Spin conditions in density-matrix bounds: boroxine (B₃H₃O₃) with B1–H1 at 1.7 Å, (8e, 8o)

The model geometry is planar D3h, with these bond lengths in Å: B1–O1, B1–O3, B2–O1, B2–O2, B3–O2, B3–O3 1.36; B1–H1, B2–H2, B3–H3 1.17. Angle: O3–B1–O1 120°. From there B1–H1 is set to 1.7 Å, the pieces moving rigidly. H is the Coulomb Hamiltonian of 8 electrons in the 8 natural orbitals of a CASSCF/6-31G solution, averaged equally over ³B₁ and ¹A₁, with 17 inner orbitals (10 a₁, 7 b₂) kept full. This finite model is defined by its integrals in double precision, and its lower bounds say nothing about the continuum.

Orbitals (C2v labels; main atomic weights; outer means beyond the valence shells):
1 (b₁): π(B2–O2, B3–O2); O2 2p 82%, B2/B3 2p 17%
2 (b₁): π(B1–O1, B1–O3); O1/O3 2p 77%, B1 2p 16%
3 (a₂): π(B2–O1, B3–O3); O1/O3 2p 89%, B2/B3 2p 11%
4 (a₁): σ(B1–H1); H1 1s 59%, B1 2p 25%
5 (b₁): π on B1; B1 2p 81%, O1/O3 2p 10%
6 (a₁): σ*(B1–H1); H1 1s 40%, B1 2p 28%, B1 2s 27%
7 (a₂): partly outer O1/O3 p
8 (b₁): π*(B–O); B2/B3 2p 47%, O1/O3 2p 9%, non-valence 33%

The determinant Φ with occupations |22211000⟩ and unpaired spins up lies at −300.2396 hartree. E is H's lowest triplet eigenvalue, in millihartree (mEh) from there, and −E will be called the correlation energy. How much does each way of imposing the spin tighten the lower bound, and can the bounds order the triplet and the singlet of this H?

Energy bounds are rounded outwards (lower ones down, upper ones up), unless marked ≈. The gaps and percentages that follow come from the printed numbers.

⟨H⟩ is linear in the one- and two-electron density matrices (the moments), so its minimum under conditions that every state obeys is a lower bound, here certified in interval arithmetic. The minimizing moments are called the optimum. With annihilators a, occupations n = a†a and their total N, ⟨B†B⟩ ≥ 0 for any linear combination B of monomials aa (D), a†a† (Q) or a†a (G). For aaa (T1) or a†aa (T2), the three-electron terms cancel in ⟨B†B + BB†⟩ ≥ 0. T2′ is ⟨B†B + CC†⟩ ≥ 0, where C is of type a†aa and B adds single annihilators to it.

Full CI (592 ³B₁ functions) gives a state Ψ with the leading weights |22211000⟩ 0.956, |22201100⟩ 0.024, |21111011⟩ 0.0062, |22011020⟩ 0.0021, |22011002⟩ 0.0018, |20211002⟩ 0.0013 and occupations 1.999, 1.984, 1.982, 0.976, 0.999, 0.027, 0.017, 0.017. Another triplet lies only about 2.1 mEh higher, so an optimum may resemble a mixture of states more than Ψ. Ψ proves E ≤ −42.177 and is numerically exact, so a lower bound's gap to that is its own slack. The lowest singlet (¹A₁, led by |22220000⟩ 0.931, |22200200⟩ 0.029) is at most −292.912, the lowest quintet (⁵B₂, led by |22111100⟩ 0.947, |21111101⟩ 0.014) is at most 325.2 and the lowest septet (⁷B₂, led by |21111101⟩ 0.850, |12111101⟩ 0.074) is at most 974.6.

With only ⟨X(N − 8)⟩ = 0, for X = 1 or a†a, every spin is admitted, so the singlet caps the bound at −292.912. ⟨X(S_z − 1)⟩ = 0 admits every S ≥ 1. ⟨S²⟩ = 2 on spin-averaged moments admits mixtures, such as 2/3 singlet and 1/3 quintet (2/3×0 + 1/3×6 = 2). Those trial states give 2/3×(−292.912) + 1/3×325.2 ≈ −86.9, which is below E and caps that bound. One can also fix ⟨S²⟩ together with any S_z of the triplet. In the top component, S_z = 1, which is Ψ's and has 5 ↑ and 3 ↓ electrons, ⟨S₋S₊⟩ = 2 − 1×2 = 0, so ⟨XS₊⟩ = 0 as well.

Lower bounds on E, with gaps over the correlation energy (– was not run):
imposed | moments | DQG | DQG+T1 | DQG+T1+T2′ | seconds | ⟨S²⟩ at DQG
no spin | 352 | −298 (607%) | −294 (597%) | −293 (595%) | 0.2/0.4/2.1 | 0.00
S², averaged | 352 | −134.7 (219%) | −99.5 (136%) | −96.4 (129%) | 0.1/0.4/2.3 | 2.00
S_z = 1 alone | 876 | −45.00 (6.7%) | −42.670 (1.2%) | – | 0.9/1.5 | 2.00
S², S_z = 0 | 876 | −134.7 (219%) | −99.5 (136%) | – | 0.8/1.7 | 2.00
S², S_z = 1, S₊ | 876 | −44.97 (6.6%) | −42.649 (1.1%) | −42.191 (0.033%) | 1.1/1.8/14 | 2.00

The top component closes 97% of the averaged DQG gap. In a true triplet, the projection theorem gives that component's n↑, n↓ = n/2 ± 1/2 ⟨s·S⟩ for an orbital with occupation n and spin s. At the DQG optima (uncertified):
orbital | n↑, n↓ in Ψ | top component | averaged n | averaged ⟨s·S⟩ | implied n↑, n↓
1 | 1.000, 1.000 | 0.998, 0.995 | 1.915 | 0.197 | 1.056, 0.859
2 | 0.993, 0.991 | 0.991, 0.989 | 1.861 | 0.232 | 1.047, 0.815
3 | 0.992, 0.990 | 0.990, 0.987 | 1.845 | 0.249 | 1.047, 0.798
4 | 0.975, 0.001 | 0.984, 0.006 | 1.773 | 0.325 | 1.049, 0.724
5 | 0.996, 0.003 | 0.630, 0.005 | 0.217 | 0.374 | 0.296, −0.079
6 | 0.026, 0.001 | 0.388, 0.001 | 0.213 | 0.310 | 0.262, −0.049
7 | 0.009, 0.008 | 0.009, 0.009 | 0.088 | 0.155 | 0.122, −0.034
8 | 0.009, 0.008 | 0.009, 0.008 | 0.089 | 0.157 | 0.123, −0.034
No triplet has n₁↑ = 1.056, n₂↑ = 1.047, n₃↑ = 1.047, n₄↑ = 1.049, n₅↓ = −0.079, n₆↓ = −0.049, n₇↓ = −0.034 or n₈↓ = −0.034.

Even in the top component, the DQG optimum violates T1, for example on orbitals 2 [π(B1–O1, B1–O3)], 4 [σ(B1–H1)], 5 [π on B1], 6 [σ*(B1–H1)] and 8 [π*(B–O)]. Take B₁ = a₈↑a₅↑a₄↓ and B₂ = a₈↑a₆↑a₂↓ (braces are anticommutators).
rounded mean of | Ψ | DQG
{B₁†, B₁} = n₄↓n₅↑n₈↑ + (1−n₄↓)(1−n₅↑)(1−n₈↑) = 1 − n₄↓ − n₅↑ − n₈↑ + n₄↓n₅↑ + n₄↓n₈↑ + n₅↑n₈↑ | 0.0017 | 0.3692
{B₂†, B₂} = n₂↓n₆↑n₈↑ + (1−n₂↓)(1−n₆↑)(1−n₈↑) | 0.0042 | 0.0024
{B₁†, B₂} = [n₈↑ + (1−n₈↑)]a†₄↓a†₅↑a₆↑a₂↓ = a†₄↓a†₅↑a₆↑a₂↓ | 0.0000 | 0.0387
In the last column the cross term's size exceeds the Cauchy–Schwarz limit √(0.3692×0.0024) = 0.0298. For B = B₁ − 7B₂, ⟨B†B + BB†⟩ = 0.3692 + 49×0.0024 − 14×0.0387 = −0.0550, against 0.2075 in Ψ. Alone, this 2×2 block gains next to nothing.

There too, the DQG optimum violates T2, for example on orbitals 2 [π(B1–O1, B1–O3)], 3 [π(B2–O1, B3–O3)], 4 [σ(B1–H1)], 5 [π on B1] and 6 [σ*(B1–H1)]. Take B₁ = a†₃↑a₅↑a₄↓ and B₂ = a†₃↑a₆↑a₂↓.
rounded mean of | Ψ | DQG
{B₁†, B₁} = (1−n₃↑)n₄↓n₅↑ + n₃↑(1−n₄↓)(1−n₅↑) = n₃↑ − n₃↑n₄↓ − n₃↑n₅↑ + n₄↓n₅↑ | 0.0031 | 0.3710
{B₂†, B₂} = n₂↓(1−n₃↑)n₆↑ + (1−n₂↓)n₃↑(1−n₆↑) | 0.0044 | 0.0018
{B₁†, B₂} = [(1−n₃↑) + n₃↑]a†₄↓a†₅↑a₆↑a₂↓ = a†₄↓a†₅↑a₆↑a₂↓ | 0.0000 | 0.0387
In the last column the cross term's size exceeds the Cauchy–Schwarz limit √(0.3710×0.0018) = 0.0258. For B = B₁ − 7B₂, ⟨B†B + BB†⟩ = 0.3710 + 49×0.0018 − 14×0.0387 = −0.0826, against 0.2187 in Ψ. Alone, this 2×2 block gains next to nothing.

With averaged moments, the DQG optimum violates T1, for example on orbitals 4 [σ(B1–H1)], 5 [π on B1] and 6 [σ*(B1–H1)]. Take B₁ = a₆↑a₅↑a₄↓ and B₂ = a₆↑a₅↓a₄↑.
rounded mean of | averaged Ψ | DQG
{B₁†, B₁} = n₄↓n₅↑n₆↑ + (1−n₄↓)(1−n₅↑)(1−n₆↑) = 1 − n₄↓ − n₅↑ − n₆↑ + n₄↓n₅↑ + n₄↓n₆↑ + n₅↑n₆↑ | 0.171 | 0.030
{B₂†, B₂} = n₄↑n₅↓n₆↑ + (1−n₄↑)(1−n₅↓)(1−n₆↑) | 0.167 | 0.010
{B₁†, B₂} = [n₆↑ + (1−n₆↑)]a†₄↓a†₅↑a₅↓a₄↑ = a†₄↓a†₅↑a₅↓a₄↑ | 0.161 | 0.035
In the last column the cross term's size exceeds the Cauchy–Schwarz limit √(0.030×0.010) = 0.017. For B = B₁ − B₂, ⟨B†B + BB†⟩ = 0.030 + 0.010 − 2×0.035 = −0.030, against 0.016 in the averaged Ψ.

The singlet is bounded with averaged moments and ⟨S²⟩ = 0. With the top component's bounds and the two trial energies, that encloses its height above the triplet.
conditions | singlet ≥ | at least | at most
DQG | −297.43 | −297.43 − (−42.177) = −255.253 | −292.912 − (−44.97) = −247.942
DQG+T1 | −293.756 | −293.756 − (−42.177) = −251.579 | −292.912 − (−42.649) = −250.263
DQG+T1+T2′ | −292.956 | −292.956 − (−42.177) = −250.779 | −292.912 − (−42.191) = −250.721
DQG proves that the singlet is the lower of the two in these orbitals, and the last rung pins the splitting to a width of 0.058, or 0.023% of the trial energies' difference.